Temple's bound with a proved gap for an 11-site piece of the triangular lattice in the Hubbard model

The sites, with one orbital each, lie on a triangular grid:

   1   2   3
 4   5   6
   7   8   9  10
            11

The 19 nearest-neighbour bonds are 1–2–3, 4–5–6, 7–8–9–10–11, 1–4, 1–5, 2–5, 2–6, 3–6, 4–7, 5–7, 5–8, 6–8, 6–9 and 9–11. The Hamiltonian is H = −t Σ hᵢⱼ + U Σ nᵢ↑nᵢ↓, where hᵢⱼ = Σσ (c†ᵢσ cⱼσ + h.c.) hops along a bond. Here t = 1 and U = 3, so energies are in units of t.

With five electrons and total spin 1/2, this finite lattice model has 5,445 multiplets, with energies E₀ ≤ E₁ ≤ …. We bound E₀ from both sides, using only products of the Hamiltonian with vectors.

Bounds are rounded outwards: lower ones (including Temple's ρ) down, and upper ones (the mean energies) up. Differences and percentages come from the printed numbers.

Temple's inequality says that a state with mean energy m and variance σ² gives E₀ ≥ m − σ²/(ρ − m), provided that m < ρ ≤ E₁. It follows from ⟨(H − E₀)(H − ρ)⟩ ≥ 0. A Ritz value for E₁ is an upper bound, so it can't serve as ρ. But the repulsion is positive, so no level Eⱼ falls as U grows, and at U = 0 all are known. The one-electron levels are −3.9553, −2.2439, −1.5801, −1, 0.1994, 0.7384, 1, 1.1912, 1.5446, 2 and 2.1057. Listing their occupations from the lowest up, the free doublets begin:

level | occupations | energy
E₀ | 221 | −13.9785
E₁ | 2201 | −13.3984
E₂ | 212 | −13.3147
E₃–E₄ | 2111 | −12.7346
E₅ | 22001 | −12.1990

The free E₁ gives ρ = −13.399, but at U = 3 the best trial state has m = −12.710222, which is above it. So start from E₅ ≥ −12.199 and raise U in steps, with the start and the steps planned from the numerical low spectrum up to the final U. Eⱼ ≥ x means that at most j levels lie below x, so finding i of them in a window under x leaves at most j − i below the window, there and at all larger U. Residuals verify each value to 10⁻⁴ (0.08 s in all, without the planning).

U | known | eigenvalues found below that | conclusion
1 | E₅ ≥ −12.199 | −12.2113, −12.2898 | E₃ ≥ −12.290
2.2 | E₃ ≥ −12.290 | −12.3019, −12.3322 | E₁ ≥ −12.333

So ρ = −12.333 is valid at U = 3, whereas such a chain from E₂ or E₃ is estimated to end near −13.34 or −12.80. The trial states are Lanczos vectors grown from the free ground doublet, which has Σ⟨nᵢ↑nᵢ↓⟩ = 0.0240 + 0.0462 + 0.0111 + 0.0429 + 0.0878 + 0.0665 + 0.0286 + 0.0302 + 0.1332 + 2×0.0465 = 0.5635, and so m ≈ −13.9785 + 3×0.5635. The tridiagonal matrix begins with −12.29, −3.32, −0.51, 0.01, −1.62 on its diagonal and 1.86, 3.03, 6.11, 5.56 beside it. Lehmann's bound is Temple's for the vector of the same Krylov space that makes it highest. Widths are shares of the 0.422 that m gains in all.

Lanczos steps | m ≥ E₀ | σ² | ρ − m | Temple | width | Lehmann | width
0 | −12.288 | 3.47 | −0.045 | no bound | – | no bound | –
1 | −12.659 | 0.352 | 0.326 | −13.74 | 256% | −13.65 | 235%
2 | −12.691 | 0.103 | 0.358 | −12.98 | 68% | −12.91 | 52%
3 | −12.702 | 0.0358 | 0.369 | −12.800 | 23% | −12.768 | 16%
4 | −12.706 | 0.0139 | 0.373 | −12.744 | 9.0% | −12.730 | 5.7%
6 | −12.7090 | 0.00329 | 0.3760 | −12.7178 | 2.1% | −12.7134 | 1.0%
8 | −12.7097 | 0.00147 | 0.3767 | −12.7137 | 0.95% | −12.7112 | 0.36%
10 | −12.71009 | 0.000590 | 0.37709 | −12.7117 | 0.38% | −12.71059 | 0.12%
12 | −12.71019 | 0.000137 | 0.37719 | −12.71056 | 0.088% | −12.71035 | 0.038%
15 | −12.710222 | 0.0000194 | 0.377222 | −12.710274 | 0.012% | −12.710244 | 0.0052%

Taking E₀ ≈ −12.710222, after two steps the upper bound is off by 0.019 and Temple's by 0.27. The inequality allows the admixed states to sit at ρ, 0.377 above E₀, while their typical excitation energy σ²/(m − E₀) is 0.103/0.019 ≈ 5.4. The numerical E₁ ≈ −12.055 in place of ρ would narrow Temple's last bracket by a factor of 1.74. Temple's last bound is −12.710274, and Lehmann's best gives −12.710244 ≤ E₀ ≤ −12.710222. This doublet is nondegenerate, with the next at least 0.377222 higher.